Rotating before bounding: the XY model in a field on an open chain of three sites

Each site has a spin ½ with Pauli matrices X, Y, Z, and a string is a product of these. Enclose the lowest eigenvalue E₀ of
  (a) H = 2X₁X₂ + 2X₂X₃ + Y₁Y₂ + Y₂Y₃ − Z₁ − 3Z₂ − Z₃
  (b) H = 4X₁X₂ + 4X₂X₃ + Y₁Y₂ + Y₂Y₃ − 2Z₁ − 2Z₂ − 2Z₃
  (c) H = −4X₁X₂ − 4X₂X₃ − 2Y₁Y₂ − 2Y₂Y₃ − Z₁ − Z₂ − Z₃

Bounds, including intermediate ones, are rounded outwards (lower ones down, upper ones up). Percentages come from the rounded numbers as printed.

(a) A sum Σ aP of mutually anticommuting strings squares to Σ a², so it is at least −√(Σ a²). Splitting the terms into such groups,
  −Z₁ + 2X₁X₂ ≥ −√(1 + 4) = −√5
  −3Z₂ + Y₁Y₂ + 2X₂X₃ ≥ −√(9 + 1 + 4) = −√14
  −Z₃ + Y₂Y₃ ≥ −√(1 + 1) = −√2
and E₀ ≥ −√2 − √5 − √14 ≥ −7.3920.

A unitary U = exp(iθG/2) keeps the spectrum but changes this bound, so G and θ can be chosen to improve it. A string P that anticommutes with G becomes U†PU = cP + i·sPG, where c = cos θ and s = sin θ. G = Y₁X₂ with c = 0.96, s = −0.28 sends
  2X₁X₂ → 1.92X₁X₂ + 0.56Z₁, Y₁Y₂ → 0.96Y₁Y₂ − 0.28Z₂, Y₂Y₃ → 0.96Y₂Y₃ − 0.28Y₁Z₂Y₃, −Z₁ → −0.96Z₁ + 0.28X₁X₂, −3Z₂ → −2.88Z₂ − 0.84Y₁Y₂
and gives H′ = 2.2X₁X₂ − 0.4Z₁ + 2X₂X₃ + 0.12Y₁Y₂ − 3.16Z₂ + 0.96Y₂Y₃ − 0.28Y₁Z₂Y₃ − Z₃.
G = Y₂X₃ with c = 0.96, s = 0.28 sends
  2.2X₁X₂ → 2.112X₁X₂ − 0.616X₁Z₂X₃, 2X₂X₃ → 1.92X₂X₃ − 0.56Z₂, −3.16Z₂ → −3.0336Z₂ − 0.8848X₂X₃, 0.96Y₂Y₃ → 0.9216Y₂Y₃ + 0.2688Z₃, −Z₃ → −0.96Z₃ + 0.28Y₂Y₃
and gives H″ = 2.112X₁X₂ − 0.616X₁Z₂X₃ − 0.4Z₁ + 1.0352X₂X₃ − 3.5936Z₂ + 0.12Y₁Y₂ + 1.2016Y₂Y₃ − 0.6912Z₃ − 0.28Y₁Z₂Y₃.

Grouping again,
  −0.4Z₁ + 0.12Y₁Y₂ − 0.28Y₁Z₂Y₃ ≥ −0.503
  2.112X₁X₂ − 3.5936Z₂ + 1.2016Y₂Y₃ ≥ −4.339
  1.0352X₂X₃ − 0.616X₁Z₂X₃ − 0.6912Z₃ ≥ −1.389
so E₀ ≥ −6.231.

For an upper bound, use the original H and take the state (unnormalized, with Z = 1 on ↑):
  6|↑↑↓⟩ − 5|↑↓↑⟩ + 6|↓↑↑⟩ − |↓↓↓⟩ on sites 1, 2 and 3, with ⟨Z₁⟩ = ⟨Z₃⟩ = 12/49, ⟨Z₂⟩ = 23/49, ⟨X₁X₂⟩ = ⟨X₂X₃⟩ = −36/49, ⟨Y₁Y₂⟩ = ⟨Y₂Y₃⟩ = −24/49
This gives ⟨H⟩ = 2·(−36/49) + 2·(−36/49) − 24/49 − 24/49 − 12/49 − 3·(23/49) − 12/49 = −285/49 ≤ −5.8163.

Hence −6.231 ≤ E₀ ≤ −5.8163, a gap of 7.1% of the trial energy's depth below the spectrum's mean (at 0). Numerically (uncertified) E₀ ≈ −5.8229, so the lower bound has 98% of the slack.

(b) Grouping the terms,
  −2Z₁ + 4X₁X₂ ≥ −√(4 + 16) = −2√5
  −2Z₂ + Y₁Y₂ + 4X₂X₃ ≥ −√(4 + 1 + 16) = −√21
  −2Z₃ + Y₂Y₃ ≥ −√(4 + 1) = −√5
and E₀ ≥ −3√5 − √21 ≥ −11.2908.

G = Y₁X₂ with c = 0.96, s = −0.28 sends
  4X₁X₂ → 3.84X₁X₂ + 1.12Z₁, Y₁Y₂ → 0.96Y₁Y₂ − 0.28Z₂, Y₂Y₃ → 0.96Y₂Y₃ − 0.28Y₁Z₂Y₃, −2Z₁ → −1.92Z₁ + 0.56X₁X₂, −2Z₂ → −1.92Z₂ − 0.56Y₁Y₂
and gives H′ = 4.4X₁X₂ − 0.8Z₁ + 4X₂X₃ + 0.4Y₁Y₂ − 2.2Z₂ + 0.96Y₂Y₃ − 0.28Y₁Z₂Y₃ − 2Z₃.
G = Y₂X₃ with c = 0.6, s = −0.8 sends
  4.4X₁X₂ → 2.64X₁X₂ + 3.52X₁Z₂X₃, 4X₂X₃ → 2.4X₂X₃ + 3.2Z₂, −2.2Z₂ → −1.32Z₂ + 1.76X₂X₃, 0.96Y₂Y₃ → 0.576Y₂Y₃ − 0.768Z₃, −2Z₃ → −1.2Z₃ − 1.6Y₂Y₃
and gives H″ = 2.64X₁X₂ + 3.52X₁Z₂X₃ − 0.8Z₁ + 4.16X₂X₃ + 1.88Z₂ + 0.4Y₁Y₂ − 1.024Y₂Y₃ − 1.968Z₃ − 0.28Y₁Z₂Y₃.

Grouping again,
  −0.8Z₁ + 0.4Y₁Y₂ − 0.28Y₁Z₂Y₃ ≥ −0.938
  2.64X₁X₂ + 1.88Z₂ − 1.024Y₂Y₃ ≥ −3.399
  4.16X₂X₃ + 3.52X₁Z₂X₃ − 1.968Z₃ ≥ −5.794
so E₀ ≥ −10.131.

For an upper bound, use the original H and take the state:
  3|↑↑↓⟩ − 4|↑↓↑⟩ + 3|↓↑↑⟩ − |↓↓↓⟩ on sites 1, 2 and 3, with ⟨Z₁⟩ = ⟨Z₃⟩ = 3/7, ⟨Z₂⟩ = 1/35, ⟨X₁X₂⟩ = ⟨X₂X₃⟩ = −6/7, ⟨Y₁Y₂⟩ = ⟨Y₂Y₃⟩ = −18/35
This gives ⟨H⟩ = 4·(−6/7) + 4·(−6/7) − 18/35 − 18/35 − 2·(3/7) − 2·(1/35) − 2·(3/7) = −338/35 ≤ −9.6571.

Hence −10.131 ≤ E₀ ≤ −9.6571, a gap of 4.9% of the trial energy's depth below the spectrum's mean (at 0). Numerically E₀ ≈ −9.6688, so the lower bound has 98% of the slack.

(c) Grouping the terms,
  −Z₁ − 4X₁X₂ ≥ −√(1 + 16) = −√17
  −Z₂ − 2Y₁Y₂ − 4X₂X₃ ≥ −√(1 + 4 + 16) = −√21
  −Z₃ − 2Y₂Y₃ ≥ −√(1 + 4) = −√5
and E₀ ≥ −√5 − √17 − √21 ≥ −10.9418.

G = Y₁X₂ with c = 0.96, s = 0.28 sends
  −4X₁X₂ → −3.84X₁X₂ + 1.12Z₁, −2Y₁Y₂ → −1.92Y₁Y₂ − 0.56Z₂, −2Y₂Y₃ → −1.92Y₂Y₃ − 0.56Y₁Z₂Y₃, −Z₁ → −0.96Z₁ − 0.28X₁X₂, −Z₂ → −0.96Z₂ + 0.28Y₁Y₂
and gives H′ = −4.12X₁X₂ + 0.16Z₁ − 4X₂X₃ − 1.64Y₁Y₂ − 1.52Z₂ − 1.92Y₂Y₃ − 0.56Y₁Z₂Y₃ − Z₃.

Grouping again,
  0.16Z₁ ≥ −0.16
  −4.12X₁X₂ − 1.52Z₂ − 1.92Y₂Y₃ ≥ −4.793
  −1.64Y₁Y₂ − 4X₂X₃ ≥ −4.324
  −Z₃ − 0.56Y₁Z₂Y₃ ≥ −1.147
so E₀ ≥ −10.424.

For an upper bound, use the original H and take the state:
  3|↑↑↓⟩ + 4|↑↓↑⟩ + 3|↓↑↑⟩ + |↓↓↓⟩ on sites 1, 2 and 3, with ⟨Z₁⟩ = ⟨Z₃⟩ = 3/7, ⟨Z₂⟩ = 1/35, ⟨X₁X₂⟩ = ⟨X₂X₃⟩ = 6/7, ⟨Y₁Y₂⟩ = ⟨Y₂Y₃⟩ = 18/35
This gives ⟨H⟩ = −4·(6/7) − 4·(6/7) − 2·(18/35) − 2·(18/35) − 3/7 − 1/35 − 3/7 = −49/5 = −9.8.

Hence −10.424 ≤ E₀ ≤ −9.8, a gap of 6.4% of the trial energy's depth below the spectrum's mean (at 0). Numerically E₀ ≈ −9.8034, so the lower bound has over 99% of the slack.